Is there a complete gap above band 1 of a centred rectangular lattice with plane group cm?

An atom in the infinite continuum has H = −∇² + V with

V = −6 cos x cos y − 6 cos 3x sin y.

The coordinates are the phases bᵢ·r of the conventional cell's reciprocal basis, so ∇² = ∂x² + 2∂y², with energies in units of ħ²b₁²/2m. Reciprocal vectors G = (h, j) have integer entries with h + j even, and |G|² = h² + 2j². Bound Δ = min E₂(k) − max E₁(k), over the whole Brillouin zone of the primitive cell.

Bounds are rounded outwards (lower ones down, upper ones up), and squared distances are rounded up. Percentages and bounds on Δ come from the printed numbers, unless marked “before rounding” or “by slope”.

Term by term V ≥ −(6×1 + 6×1) = −12, and subdividing the cell proves V ≥ v = −8.49. Treated as separate oscillators (uncertified), the wells give Δ ≈ 1.6.

well at (in units of π) | per primitive cell | V | curvatures κ | quanta √(2κ) | lowest level
(0, 1/4) | 1 | −8.49 | 17.0, 42.4 | 5.83, 9.21 | −0.97
(0.68, 0.66) | 2 | −6.77 | 11.7, 50.1 | 4.84, 10.0 | 0.65

Symmetry and time reversal leave 1/4 of the zone, a quadrilateral with corners Γ = (0, 0), (1, 0), (1, 1/4) and (0, 3/4), where |k|² ≤ 9/8. Plane waves up to a cutoff give upper bounds. On the rest H(k) ≥ d(G) = (|G| − |k|max)² − 8.49. If every d exceeds 0, subtracting Σ V|G⟩⟨G|V/(d) over them (Schur) gives a lower matrix, whose levels below 0 are lower bounds at every k. Where a coarse search puts the edges, the two matrices give:

G² up to | waves | least d | E₁ at (1, 0) | E₂ at (1, 0)
8 | 9 | (√11 − 1.06)² − 8.49 ≈ −3.4 | ≤ −2.02, no lower bound | ≤ 0.16, no lower bound
19 | 23 | (√24 − 1.06)² − 8.49 ≈ 6.2 | [−2.92, −2.55] | [−1.00, −0.65]
44 | 51 | (√48 − 1.06)² − 8.49 ≈ 25.9 | [−2.6897, −2.6880] | [−0.7933, −0.7917]
88 | 99 | (√96 − 1.06)² − 8.49 ≈ 67.9 | [−2.68923, −2.68921] | [−0.79288, −0.79285]

With 99 waves, the symmetry points and corners show that Δ ≤ −0.79 + 2.69 = 1.9:

k | levels for V = 0 | E₁ | E₂
Γ | 0, 3 (×4) | [−2.83, −2.82] | [−0.14, −0.13]
(1/2, 1/2) | 3/4 (×2) | [−2.76, −2.75] | [−0.57, −0.56]
(1, 0) | 1 (×2) | [−2.69, −2.68] | [−0.80, −0.79]
(1, 1/4) | 9/8 (×3) | [−2.71, −2.70] | [−0.72, −0.71]

In between, use that H(k) − |k|² is affine in k. Cut the domain into six cells and freeze the lowest state of each centre. Its energy is at least E₁ and convex in k, so the corners prove E₁ ≤ −2.45:

corners | top Ritz value there
Γ, (1/2, 0), (1/2, 1/8) | −2.73, −2.73, −2.72
Γ, (1/2, 1/8), (1/2, 1/2) | −2.65, −2.72, −2.53
Γ, (1/2, 1/2), (0, 3/4) | −2.47, −2.61, −2.45
(1/2, 0), (1, 0), (1/2, 1/8) | −2.72, −2.54, −2.71
(1/2, 1/8), (1, 0), (1, 1/4) | −2.62, −2.61, −2.63
(1/2, 1/8), (1, 1/4), (1/2, 1/2) | −2.66, −2.57, −2.64

For E₂, cut the domain afresh, and in each cell add to the lower matrix a large multiple of the projector on the centre's lowest state. That has rank one, so the least eigenvalue μ is still at most E₂. For any point c, μ − |k − c|² is concave in k, so its least value at the corners bounds the whole cell. With rounded entries this gives E₂ ≥ −0.90:

corners | μ there | c | squared distance to c | least difference
Γ, (1/2, 0), (1/2, 1/8) | −0.18, −0.55, −0.56 | (0.5, 0.08) | 0.27, 0.02, 0.01 | −0.57
Γ, (1/2, 1/8), (1/2, 1/2) | −0.21, −0.55, −0.67 | (0.43, 0.39) | 0.49, 0.15, 0.03 | −0.70
Γ, (1/2, 1/2), (0, 3/4) | −0.25, −0.66, −0.74 | (0.08, 0.54) | 0.59, 0.18, 0.10 | −0.84
(1/2, 0), (1, 0), (1/2, 1/8) | −0.56, −0.90, −0.56 | (1, 0) | 0.25, 0, 0.29 | −0.90
(1/2, 1/8), (1, 0), (1, 1/4) | −0.64, −0.83, −0.75 | (0.93, 0.04) | 0.20, 0.01, 0.10 | −0.85
(1/2, 1/8), (1, 1/4), (1/2, 1/2) | −0.58, −0.81, −0.57 | (0.91, 0.3) | 0.23, 0.02, 0.25 | −0.83

Conversely, E₁ ≥ −2.68923 at (1, 0) and E₂ ≤ −0.79285 there too, so Δ ≤ 1.89638. The slack is the distance to that, as a share of its size. Now bisect the worst cell repeatedly, each half keeping its parent's bound if that is better. Here the corner values and distances aren't rounded. For comparison, the last column uses only that √(E + 8.49) has slope at most 1 in k, with at least as many cells.

cells | max E₁ ≤ | min E₂ ≥ | Δ ≥ | slack | time | Δ ≥, by slope
2 + 2 | −2.26 | −1.28 | 0.98 | 48% | 53 ms | −4.98
6 + 6 | −2.45 | −0.90 | 1.55 | 18% | 0.2 s | −3.03
24 + 24 | −2.656 | −0.794 | 1.862 | 1.8% | 0.7 s | −0.37
100 + 100 | −2.68913 | −0.79288 | 1.89625 | 0.0069% | 3.2 s | 0.95

So 1.89625 ≤ Δ ≤ 1.89638, and the gap is complete. Before rounding, the cutoff's uncertainty in the two levels behind the upper bound makes up 22% of this interval. Discarding the cells whose bounds rule them out puts the maximum within 0.074 of (1, 0) and the minimum within 0.0083 of (1, 0), up to symmetry. The oscillator estimate is about 0.84 times the gap.

The same proof at other depths gives:

V scaled by | max E₁ | min E₂ | Δ
0.25 | [0.49, 0.50] | [0.87, 0.88] | [0.37, 0.39]
0.5 | [−0.44, −0.42] | [0.50, 0.51] | [0.92, 0.95]
0.75 | [−1.52, −1.51] | [−0.07, −0.06] | [1.44, 1.46]
1 | [−2.68923, −2.68913] | [−0.79288, −0.79285] | [1.89625, 1.89638]